Second-order bounds on the valence population of B in quartet BC

BC has a bond of 1.48 Å, with z pointing from B to C. Ĥ is the Coulomb Hamiltonian of 7 electrons (4 more are frozen) in 8 orbitals: 3σ² 4σ² 5σ¹ 1π² of Hartree–Fock (ROHF) in cc-pVTZ, and the 3 virtual combinations closest to the STO-3G space. Its rounded integrals define a finite-basis problem, not the continuum one. Energies are in Eh, with totals counted from E(ROHF) = −62.321 Eh. The spin-averaged Fock levels are 3σ −0.876 (64% on C), 4σ −0.445 (59% on B), 5σ −0.214 (54% on C), 1π −0.193 (75% on C), 2π 0.252 (75% on B) and 6σ 0.742 (57% on B). Percentages are uncertified weights of orbitals on atoms and, below, of vectors in excitations i → a of the ROHF determinant (only the largest are listed).

ψ is the lowest of 352 ⁴A₂ states (in C₂v), and A is the valence population of B, the number of electrons in its atomic orbitals. Operators are projected on these states. Atomic orbitals are the valence STO-3G functions, projected on the active orbitals and Löwdin-orthogonalized. Enclose ⟨A⟩ in ψ with a width quadratic in the error of the trial states φ: Ritz vectors in the Hartree–Fock determinant's Krylov spaces. A sharp floor under the second level may be used. Bounds are rounded outwards. Widths are taken from the printed bounds; other table entries, intermediate steps and diagnostics use unrounded values.

As exceptions, shares of the width and ratios quoted in the text come from the printed numbers. The bound s on the sine of φ's angle to ψ is rounded up.

The one-electron matrix of A has the rounded eigenvalues 0 (×4), 1 (×4). Filling the unrounded ones from either end with 5 up spins and 2 down spins gives A₋ = 1 ≤ A ≤ A₊ = 6. The second ⁴A₂ level (78% 4σ → 5σ), rounded down, is β = −0.001. A verified Cholesky factorization of Ĥ − β plus a rank-one term proves that only ψ lies below it (this step needs the whole matrix, and is not timed below). Let E and a be the means in φ, r = (Ĥ − E)φ, σ = ‖r‖ and f = (A − a)φ. By Temple and Eckart, the sine of φ's angle to ψ is at most s = σ/√(σ² + (β − E)²).

For x ⊥ φ, subtracting [Ĥ, |x⟩⟨φ| − |φ⟩⟨x|] from A leaves ⟨A⟩ unchanged since ψ is an eigenstate (the hypervirial theorem). In φ, the mean becomes a′ = a − 2⟨r, x⟩ and the spread ρ = ‖f − Kx‖, where K is Ĥ − E projected off φ. Splitting ψ along and across φ then puts ⟨A⟩ between a′ ∓ 2sρ + s²(A∓ − a′ ∓ 2σ‖x‖), and solving Kx ≈ f removes the term linear in s.

Krylov 12 has E = −0.0847 and σ = 0.009704, so s = 0.009704/√(0.009704² + 0.0837²) ≈ 0.116. It has a = 2.9336, ‖f‖ = 0.8010 and ⟨r, f⟩ = 0.00135. On f, K has mean 0.90648 and root mean square 0.99280, so the best multiple is x = (0.90648/0.99280²) f = 0.920 f, with ρ = 0.8010×√(1 − (0.90648/0.99280)²) ≈ 0.327. With x minimizing ρ among m vectors f, Kf, …:
m | ms | ρ | ‖x‖ | a′ | 2sρ | lower | upper
0 | – | 0.801 | 0 | 2.9336 | 0.184 | 2.72 | 3.16
1 | 2 | 0.327 | 0.737 | 2.9311 | 0.0752 | 2.83 | 3.05
2 | 8 | 0.184 | 1.09 | 2.9289 | 0.0424 | 2.86 | 3.02
4 | 15 | 0.0744 | 1.35 | 2.9274 | 0.0171 | 2.88 | 2.99
8 | 21 | 0.0345 | 1.46 | 2.9269 | 0.00794 | 2.893 | 2.976
16 | 29 | 0.000706 | 1.61 | 2.9263 | 0.000162 | 2.900 | 2.968

At m = 16 the bounds are 2.9263 − 0.000162 − 0.0133×(1.926 + 0.031) and 2.9263 + 0.000162 + 0.0133×(3.074 + 0.031). The two terms in ρ are then 0.48% of the width, against 84% at m = 0. The last x is 56% 4σ → 5σ, 26% 1π → 2π and 4.2% 4σ 1π² → 5σ 2π², and its largest contributions to a′ − a are −0.0030 (4σ → 5σ), −0.0019 (4σ 1π² → 5σ 2π²) and −0.0018 (1π → 2π).

Diagonalization gives 2.92637, from which these errors are counted. Trial states that give no bound, or are all but exact, are left out. Each row uses the first m within 15% of its best width (before clipping to A's range), and the last column divides its width by 0.0411, the distance from ROHF's 2.8853 to the uncertified true 2.9264 (A₋ or A₊ marks a bound no better than that):
φ | dimension | σ | s | error of a | of the last a′ | width at m = 0 | m used | lower | upper | relative width
Krylov 2 | 2 | 0.150 | 0.933 | −0.028 | −0.045 | 5.0 | 1 | A₋ | A₊ | 120
Krylov 4 | 4 | 0.0595 | 0.611 | 0.0014 | −0.010 | 3.9 | 4 | 2.0 | 4.3 | 56
Krylov 6 | 6 | 0.0318 | 0.365 | 0.019 | −0.0029 | 1.9 | 8 | 2.63 | 3.39 | 18
Krylov 8 | 8 | 0.0221 | 0.260 | 0.023 | −0.00044 | 1.2 | 8 | 2.78 | 3.17 | 9.5
Krylov 12 | 12 | 0.00970 | 0.116 | 0.0072 | −5.5×10⁻⁵ | 0.44 | 16 | 2.900 | 2.968 | 1.7
Krylov 16 | 16 | 0.000728 | 0.00869 | 0.00035 | −1.0×10⁻⁷ | 0.029 | 16 | 2.92621 | 2.92662 | 0.010

From Krylov 4 to Krylov 16, s falls 70-fold, the plain width 130-fold and the corrected one 5600-fold. The ROHF value, 2.885346, is first excluded by Krylov 12, and Krylov 16 proves that correlation in this space raises ⟨A⟩ by 0.04086 to 0.04128. The net charge on B, 3 − ⟨A⟩, lies in [0.07338, 0.07379]. Of the uncertified shift, 0.0411, changes of occupation (chiefly 3σ −0.026, 4σ −0.135, 5σ +0.081, 1π −0.070 and 2π +0.129) supply 0.0396. The other 0.0015 is off-diagonal, A_pq times the density matrix, with its largest terms from 1π–2π (4×0.431×0.102 ≈ 0.18) and 4σ–5σ (2×0.421×(−0.199) ≈ −0.17).

Changing B–C from 1.48 Å, with new orbitals, Krylov 16 gives:
B–C | ROHF | range | s | m | ρ | a′ | lower | upper
1.30 Å | 3.016 | [1, 6] | 0.018 | 16 | 0.00059 | 2.9546 | 2.9539 | 2.9557
1.70 Å | 2.833 | [1, 6] | 0.0074 | 16 | 0.00065 | 2.88884 | 2.88872 | 2.88903
2.00 Å | 2.69 | [1, 6] | 0.0072 | 16 | 0.00065 | 2.79476 | 2.79466 | 2.79494
2.40 Å | 2.739 | [1, 6] | 0.018 | 16 | 0.0013 | 2.7780 | 2.7774 | 2.7791

So ⟨A⟩ falls at each step from 1.30 Å to 2.40 Å.